Weighted clusters for the spin-1 bilinear-biquadratic model on the square-octagon lattice with the short diagonals of its octagons, J = (1, 1, 1), b = 0.5

Spins 1 sit on the infinite square-octagon lattice with the short diagonals of its octagons. Its 2D cell has four sites (A1 to A4), and A4(1,0) is A4 shifted by (1,0) cells. Each cell's 14 bonds form three symmetry classes:
class 1, J₁ = 1: A1–A2, A1–A4(1,0), A2–A3, A3–A4(1,0) (making squares)
class 2, J₂ = 1: A1–A3(0,−1), A2–A4 (making dimers)
class 3, J₃ = 1: A1–A2(1,0), A1–A2(0,−1), A1–A4, A1–A4(1,−1), A2–A3(−1,0), A2–A3(0,−1), A3–A4, A3–A4(1,1) (short diagonals, making separate nets)
H = Σ J [Sᵢ·Sⱼ + b (Sᵢ·Sⱼ)²] counts each bond once, with b = 0.5 and ħ = 1. Bound the ground-state energy per site, e.

Bounds are rounded outwards (lower ones down, upper ones up). Unless stated otherwise, gaps and percentages come from the printed numbers.

Let c₁, c₂, c₃ be the means of ⟨S·S⟩ over each class and q₁, q₂, q₃ those of ⟨(S·S)²⟩ over each class. Then e = c₁ + 0.5 c₂ + 2c₃ + 0.5 q₁ + 0.25 q₂ + q₃. One bond has S·S = −2, −1, 1 at total spin 0, 1, 2, with levels 0, −0.5, 1.5. Term by term, e ≥ −(7/2) × 0.5 = −1.7500.

Any state bounds e from above. These repeat a unit along the given cell vectors, perhaps with commuting or disjoint gates on top, so that interval arithmetic can evaluate them on the infinite lattice.
optimized unit | repeated by | e ≤
four unentangled spins | (1,0) (0,1) | 0.75 + 10⁻⁶
two 10-site clusters | (2,−3) (1,1) | 0.6251
two 10-site clusters joined by five 3-site and two 2-site gates | (2,−3) (1,1) | 0.5667

For Anderson's cluster bound, spread one cell's total couplings, 4 for c₁, 2 for c₂, 8 for c₃, 2 for q₁, 1 for q₂ and 4 for q₃, over the matching terms in a cluster, to make an operator W. Averaged over its symmetry copies, ⟨W⟩ = 4e in the ground state, so e ≥ λ/4 for its lowest eigenvalue λ. The weights can be tuned, and other terms added with weights that cancel over equivalent places, since neither changes that average. These are six of 45 clusters tried with tuned weights, each the best trade-off of bound and simplicity in its size range, except V, picked as a weaker contrast:
I, A1 with three of its seven neighbours: A1, A3(0,−1), A2, A4(1,0)
II, a triangle with two of its eleven neighbours: A1, A2, A4, A3, A1(−1,0)
III, a class-2 bond with four of its eight neighbours: A1, A3(0,−1), A2, A2(0,−1), A4(1,0), A4(1,−1)
IV, A1 with its seven neighbours: A1, A3(0,−1), A2, A4(1,0), A2(0,−1), A4(1,−1), A4, A2(1,0)
V, a class-3 square with four of its 16 neighbours: A1, A4, A3(−1,−1), A2(0,−1), A2, A1(−1,0), A3(0,−1), A4(0,−1)
VI, a class-2 bond with its eight neighbours: A1, A3(0,−1), A2, A2(0,−1), A4(1,0), A4(1,−1), A4, A2(1,0), A4(0,−1), A2(1,−1)

The table has certified lower bounds on e, with the number of free weights in brackets. The gap is from a row's best bound to the best trial state's energy, relative to 1.7666, that state's depth below the infinite-temperature energy 7/3.
cluster | sites | bonds by class | equal weights | tuned weights | added pair terms | added four-site terms | gap | seconds
I | 4 | 2+1+2 | −0.5379 | none free | none free | none free | 63% | <0.1
II | 5 | 3+1+3 | −0.2341 | −0.1768 (8) | none free | −0.1768 (9) | 42% | 0.1
III | 6 | 4+1+4 | −0.0374 | none free | none free | none free | 34% | 0.1
IV | 8 | 4+3+6 | −0.1039 | 0.1835 (8) | 0.1873 (10) | 0.1879 (18) | 21% | 2
V | 8 | 4+4+8 | 0.0816 | none free | none free | none free | 27% | <0.1
VI | 10 | 4+5+8 | −0.0055 | 0.2112 (4) | 0.3475 (6) | not run | 12% | 12
On VI, tuned weights close 38% of the gap from −0.0055 and added pair terms 24%.

Number the sites of VI from 1 to 10. Each row's terms share its weight evenly.
for | terms | equal weight | mean in a ground state of that W | tuned weight
c₁ | 1–3, 1–5, 2–4, 2–6 | 4 | −0.705 | 4
c₂ | 1–2 | 0.4 | 0.453 | 1.28
c₂ | 3–7, 4–9, 5–8, 6–10 | 1.6 | −0.896 | 0.72
c₃ | 1–4, 1–6, 2–3, 2–5 | 4 | −0.764 | 5.1
c₃ | 1–7, 1–8, 2–9, 2–10 | 4 | −0.671 | 2.9
q₁ | 1–3, 1–5, 2–4, 2–6 | 2 | 1.438 | 2
q₂ | 1–2 | 0.2 | 1.139 | 0.79
q₂ | 3–7, 4–9, 5–8, 6–10 | 0.8 | 1.069 | 0.21
q₃ | 1–4, 1–6, 2–3, 2–5 | 2 | 1.652 | 2.78
q₃ | 1–7, 1–8, 2–9, 2–10 | 2 | 1.262 | 1.22
Equal weights let c₂ be −0.896 on 3–7 but 0.453 on the equivalent 1–2. Tuning gives these two terms the weights 0.18 and 1.3, and both means become −0.178 in a mixture of the tuned W's lowest states. For total Sᶻ = 1, 2, 3, 4, 5, W's lowest levels are 0.8451, 0.8451, 0.8451, 0.9079, 1.0394, and no other sector goes below the least of them. With these rounded weights, interval Cholesky factorization proves W ≥ 0.8451, so e ≥ 0.2112.

That optimum still tells apart operators that the lattice makes equivalent. Added terms equalize the sets (a) and (b) in turn.
set | added terms | mean just before its turn | weight
(a) | S·S on 3–4, 5–6 | 0.859 | 0.446
(a) | S·S on 7–9, 8–10 | −1.139 | −0.446
(b) | (S·S)² on 3–4, 5–6 | 1.047 | −0.054
(b) | (S·S)² on 7–9, 8–10 | 1.072 | 0.054
The ten earlier weights are now 4, 1.302, 0.698, 4.702, 3.298, 2, 0.909, 0.091, 2.524, 1.476. With this rounding, W ≥ 1.3900, so e ≥ 0.3475, a gain of 0.1363. With unrounded weights, the two steps bring 99.9% and 0.1% of the gain.

So 0.3475 ≤ e ≤ 0.5667, which is 0.1833 to 0.4025 below the unentangled state's 0.75.
uncertified mean | optimum of cluster VI | best trial state | difference × coefficient in e
c₁ | −0.7828 | −0.9981 | −0.2153
c₂ | 0.3388 | 0.8453 | 0.2533
c₃ | −0.9291 | −1.0395 | −0.2208
q₁ | 1.6292 | 1.9453 | 0.1581
q₂ | 1.1130 | 1.0301 | −0.0207
q₃ | 1.7262 | 1.9909 | 0.2647
The last column adds up to 0.2193, which differs from cluster VI's gap of 0.2192 owing to rounding.

Retuning cluster IV, without added terms, at other values of b gives these bounds, beside some of its uncertified means:
b | e ≥ | q₁ | q₂ | q₃
−0.1 | −3.7072 | 2.20 | 1.00 | 2.20
0.1 | −2.3029 | 2.09 | 1.00 | 2.15
0.3 | −0.9794 | 1.77 | 1.05 | 1.99
0.7 | 1.1739 | 1.33 | 1.20 | 1.39
0.9 | 2.0820 | 1.27 | 1.19 | 1.26
1.3 | 3.6435 | 1.05 | 1.06 | 1.04
Used as a trial state at another b, the original ground state has energy e + (q₁ + 0.5 q₂ + 2q₃)(b − 0.5), which can't be below that row's bound. Since e ≤ 0.5667, b = 1.3 gives q₁ + 0.5 q₂ + 2q₃ ≥ (3.6435 − 0.5667)/0.8 ≥ 3.846 and b = −0.1 gives q₁ + 0.5 q₂ + 2q₃ ≤ (−3.7072 − 0.5667)/(−0.6) ≤ 7.124.